Ten bosons in a tilted double well with repulsion: bounds from sums of squares

Ten bosons share two modes, with hopping 0.15, energy offset 1 and on-site interaction U = 1. S_z is half the population difference, and a constant is dropped. On the 11 states of S = 5, with [S_x, S_y] = iS_z,
H = S_z² − 0.3 S_x + S_z.
Bound the lowest eigenvalue E.

Bounds are rounded outwards (lower ones down, upper ones up). Gaps and percentages come from the printed numbers, unless stated otherwise.

A coherent state along the unit vector n has ⟨S_x²⟩ = 22.5 n_x² + 2.5, so ⟨H⟩ = 22.5 n_z² − 1.5 n_x + 5 n_z + 2.5. At n = (√0.9879, 0, −0.11), E ≤ 0.74. At the unrounded minimum the curvatures of ⟨H⟩/S are 0.3017 and 9.198, so harmonic fluctuations would lower its 0.731 by (√9.198 − √0.3017)²/4, to −0.811 (uncertified). With m the projection on the unrounded best n, the states m = 4 and 3 lie 4.75 and 8.53 above m = 5, and |⟨5|H|3⟩| ≈ 3.32. Mixing m ≥ 3 gives E ≤ −0.409, m ≥ 1 gives E ≤ −0.788 and m ≥ −3 gives E ≤ −1.012.

Berezin–Lieb. H is an integral over coherent-state projectors, which resolve the identity, of a function found by S_x → 6 n_x and S_x² → 6·6.5 n_x² − 3. So E is at least that function's minimum on the sphere. The function is 39 n_z² − 1.8 n_x + 6 n_z − 3. Adding 0.897 (n² − 1) and completing squares, E ≥ −3 − 0.897 − 0.9²/0.897 − 3²/39.897 ≥ −5.03.

Real squares. Adding 0.03 times the Casimir S_x² + S_y² + S_z² = 30 gives H + 0.9 = 0.03 S_x² + 0.03 S_y² + 1.03 S_z² − 0.3 S_x + S_z. Completing each square, E ≥ −0.9 − 0.15²/0.03 − 0.5²/1.03 ≥ −1.90. Equality would need the sharp values S_x = 5, S_y = 0 and S_z ≈ −0.485, against ΔS_y ΔS_z ≥ |⟨S_x⟩|/2 = 2.5.

Complex squares are positive too, and bring in the commutators:
A = 0.02 S_x − 0.001 iS_y − 0.079, A†A = 0.0004 S_x² + 0.000001 S_y² − 0.00316 S_x + 0.00002 S_z + 0.006241,
B = 1.02 S_z − 0.142 iS_y + 0.4995, B†B = 0.020164 S_y² + 1.0404 S_z² − 0.14484 S_x + 1.01898 S_z + 0.24950025.
With 0.02 times the Casimir,
H + 0.6 = 0.02 S_x² + 0.02 S_y² + 1.02 S_z² − 0.3 S_x + S_z = A†A/0.02 + B†B/1.02 + r S_y² − 0.079²/0.02 − 0.4995²/1.02,
where r = 0.02 − 0.001²/0.02 − 0.142²/1.02 ≈ 0.00018 > 0. So E ≥ −0.6 − 0.079²/0.02 − 0.4995²/1.02 ≥ −1.16.

Diagonalization gives E ≤ −1.0421, which is about 1.77 below the best coherent state's 0.731. Gaps are shares of that 1.77. The ground state's unrounded moments give ⟨A†A/0.02⟩ ≈ 0.064, ⟨B†B/1.02⟩ ≈ 0.049 and ⟨r S_y²⟩ ≈ 0.0019. The harmonic estimate is too high by 13%. The best sums of squares of polynomials of degree d in the spin give these bounds, beside the (uncertified) moments of their dual solutions. Each row has its own certificate, which isn't printed, so d = 1 can beat the rounded squares above.
d | operators | E ≥ | gap | ⟨S_x²⟩ | ⟨S_y²⟩ | ⟨S_z²⟩ | ⟨S_x⟩ | ⟨S_z⟩ | time
1 | 4 | −1.1538 | 6.3% | 15.45 | 14.04 | 0.52 | 3.93 | −0.49 | 20 ms
2 | 9 | −1.0577 | 0.88% | 18.65 | 10.76 | 0.59 | 3.86 | −0.49 | 40 ms
3 | 16 | −1.0517 | 0.54% | 18.71 | 10.69 | 0.60 | 3.86 | −0.49 | 0.2 s
4 | 25 | −1.0517 | 0.54% | 18.71 | 10.69 | 0.60 | 3.86 | −0.49 | 0.4 s
exact | – | −1.0422 | – | 18.81 | 10.55 | 0.63 | 3.95 | −0.49 | –

For other spins, with the linear terms multiplied by S/5, the energy, that scale and each method's gap are below. The row S = 5 uses the figures above, and the others unrounded ones.
S | E ≤ | scale | Berezin–Lieb | real squares | d = 1 | d = 2
5/2 | −0.11 | 0.912 | 243% | 44% | 9.5% | 4.5%
5 | −1.04 | 1.77 | 225% | 48% | 6.3% | 0.88%
10 | −5.54 | 3.53 | 212% | 49% | 3.3% | 0.063%
20 | −25.00 | 7.02 | 207% | 50% | 1.7% | ≤0.01%